Onsager's lower bound for Fm⁸⁺

The fermium ion Fm⁸⁺ has 92 electrons and a fixed nucleus, with H = Σᵢ(−½∇ᵢ² − 100/rᵢ) + W (continuum, nonrelativistic, atomic units), where W sums 1/rᵢⱼ over 4186 pairs. Bound its lowest energy E by replacing W with a one-electron potential.

Bounds are rounded outwards (lower ones down, upper ones up). Gaps and percentages come from the printed numbers.

The Hartree–Fock determinant [Xe] 4f¹⁴ 5d¹⁰ 5f⁹ 6s² 6p³ ⁹H gives E ≤ −31266. Its repulsion, 11277, is a spherical Hartree energy of 11768 less X = 491 for exchange and self-interaction. Dropping W leaves hydrogenic shells with 2, 8, 18, 32 and 32 electrons, so E ≥ −100²(2/2 + 8/8 + 18/18 + 32/32 + 32/50) = −46400.

Smear each electron into a unit cloud ∝ exp(−|x − xᵢ|²/s²). By Newton's theorem two clouds repel by at most 1/rᵢⱼ, and the 92 clouds minus any screening charge σ have positive Coulomb energy, a square that we drop. If σ is a sum of Gaussians with charges q and radii a,

W ≥ Σᵢu(rᵢ) − D,  u(r) = Σq erf(r/√(a² + s²))/r − 1/(√(2π)s),  D = ΣΣqq′/√(π(a² + a′²)).

The electrons are now independent, so E is at least the sum of the 92 lowest levels of −½∇² − 100/r + u, less D. One Gaussian, with q = 71.3, a = 0.2 and s = 0.053, makes u = 71.3 erf(r/√0.042809)/r − 1/(0.053√(2π)) and D = 71.3²/(0.2√(2π)) ≤ 10140.50. Sturm counts bound the levels from below, per electron: 1s² −4619.60, 2s² −880.94, 2p⁶ −877.52, 3s² −229.50, 3p⁶ −223.30, 3d¹⁰ −210.11, 4s² −72.74, 4p⁶ −67.69, 4d¹⁰ −56.87, 5s² −39.95, 4f¹⁴ −38.78, 5p⁶ −37.88, 5d¹⁰ −33.77, 5f¹⁴ −27.50, so E ≥ −22859.22 − 10140.50 ≥ −33000.

Mean radii run from 0.015 to 1.5, so let each electron take, at each r, the allowed s that makes u largest. Each row refits the parameters (the first four rows start from the later ones), and its gap is measured from −31266.

Gaussians in σ | total charge | allowed widths | E ≥ | gap | gap/X | seconds
1 | 71.3 | 0.053 | −33000 | 1734 | 3.53 | 0.7
5 | 91.08 | 0.041 | −32313 | 1047 | 2.13 | 0.8
4 | 91.3 | 0.024, 0.087 | −31941 | 675 | 1.37 | 0.9
5 | 90.9 | 0.019, 0.049, 0.15 | −31845 | 579 | 1.18 | 1
1 | 70.4 | all | −32694 | 1428 | 2.91 | 0.5
2 | 83.9 | all | −31880 | 614 | 1.25 | 0.7
3 | 89.8 | all | −31763 | 497 | 1.01 | 2
4 | 91.1 | all | −31746 | 480 | 0.978 | 2
5 | 91.5 | all | −31744 | 478 | 0.974 | 3

Of the first row's gap, more Gaussians alone remove 40%, free widths alone 18%, and both 72%.

With the single width 0.041, (q, a) = (0.78, 0.039), (4.8, 0.051), (15.7, 0.095), (37.2, 0.25), (32.6, 0.76) gives D ≤ 11093.87 and, per electron, the lower bounds 1s² −4530.31, 2s² −822.46, 2p⁶ −810.95, 3s² −219.27, 3p⁶ −209.50, 3d¹⁰ −187.35, 4s² −66.60, 4p⁶ −61.48, 4d¹⁰ −50.83, 4f¹⁴ −35.11, 5s² −25.26, 5p⁶ −23.09, 5d¹⁰ −18.97, 6s² −14.71, 6p⁶ −14.04, 5f⁶ −13.93, so E ≥ −21218.20 − 11093.87 ≥ −32313.

The last row's (q, a) = (1.6, 0.014), (5.3, 0.039), (14.6, 0.096), (34.1, 0.24), (35.9, 0.68) gives D ≤ 11735.80 (the unrounded sum of self-energies near 72.9, 287, 886, 1933, 756 and cross terms near 231, 272, 256, 95.3, 843, 839, 315, 2173, 861, 1916). At a few radii, with one term for each Gaussian and the smeared electron's self-energy last, adding the terms as rounded:

r | best s | u(r) | screened charge 100 − ru
0.01 | 0.010 | 94 + 146 + 170 + 160 + 60 − 40 = 590 | 94.1
0.03 | 0.016 | 51 + 121 + 164 + 159 + 60 − 25 = 530 | 84.1
0.1 | 0.035 | 16.0 + 52.6 + 121.7 + 150.1 + 59.1 − 11.4 = 388.1 | 61.2
0.3 | 0.082 | 5.3 + 17.7 + 48.6 + 102.9 + 55.6 − 4.9 = 225.2 | 32.4
1 | 0.29 | 1.60 + 5.30 + 14.60 + 34.09 + 33.90 − 1.38 = 88.11 | 11.9
3 | 1.2 | 0.53 + 1.77 + 4.86 + 11.36 + 11.94 − 0.33 = 30.13 | 9.6

Its lowest levels, beside those of the bare nucleus:

subshell | electrons | −100²/2n² | level ≥ | running sum
1s | 2 | −5000 | −4426.04 | −8852.08
2s | 2 | −1250 | −790.05 | −10432.18
2p | 6 | −1250 | −768.73 | −15044.56
3s | 2 | −556 | −209.61 | −15463.78
3p | 6 | −556 | −198.56 | −16655.14
3d | 10 | −556 | −177.41 | −18429.24
4s | 2 | −313 | −59.03 | −18547.30
4p | 6 | −313 | −53.67 | −18869.32
4d | 10 | −313 | −43.47 | −19304.02
4f | 14 | −313 | −29.11 | −19711.56
5s | 2 | −200 | −16.55 | −19744.66
5p | 6 | −200 | −14.31 | −19830.52
5d | 10 | −200 | −10.25 | −19933.02
6s | 2 | −139 | −5.73 | −19944.48
5f | 12 | −200 | −5.29 | −20007.96

So E ≥ −20007.96 − 11735.80 ≥ −31744, and the gap of 478 is 1.5% of the upper bound's size and 4.2% of the repulsion. Compared with the determinant, the lowest filling has 3 more in 5f, with 3 fewer in 6p. Deleting each Gaussian in turn, without refitting, costs 74, 394, 1382, 2814 and 909.

Evaluating each step in the determinant splits the gap (uncertified):

source | first row | last row
smearing | 687 | 206
square: clouds about their spherical mean | 391 | 266
square: that mean minus σ | 547 | 3
the rest: orbital relaxation, mesh and rounding | 109 | 3

The hole energy, u minus the potential of σ, stands in for exchange. Per electron:

orbital | ⟨r⟩ | s there | exchange | hole energy | ratio
1s | 0.015 | 0.012 | −35.3 | −54.2 | 1.5
2s | 0.063 | 0.025 | −14.9 | −25.8 | 1.7
2p | 0.053 | 0.023 | −14.8 | −28.6 | 1.9
3s | 0.16 | 0.049 | −7.79 | −14.1 | 1.8
3p | 0.15 | 0.047 | −7.66 | −14.8 | 1.9
3d | 0.13 | 0.042 | −7.53 | −15.7 | 2.1
4s | 0.33 | 0.090 | −4.26 | −7.76 | 1.8
4p | 0.33 | 0.090 | −4.10 | −7.89 | 1.9
4d | 0.32 | 0.087 | −3.84 | −7.95 | 2.1
4f | 0.30 | 0.082 | −3.45 | −7.95 | 2.3
5s | 0.66 | 0.19 | −2.06 | −3.90 | 1.9
5p | 0.68 | 0.19 | −1.90 | −3.80 | 2.0
5d | 0.74 | 0.21 | −1.59 | −3.51 | 2.2
5f | 0.91 | 0.26 | −1.17 | −2.82 | 2.4
6s | 1.4 | 0.46 | −0.651 | −1.61 | 2.5
6p | 1.5 | 0.51 | −0.654 | −1.48 | 2.3

Summed over the determinant's electrons, hole energies overshoot exchange by 38, 105, 137, 134, 49 and 4.4 in shells n = 1, 2, 3, 4, 5 and 6. The gap is 99 times the 6p orbital's binding energy, 4.84, far too coarse for ionization energies.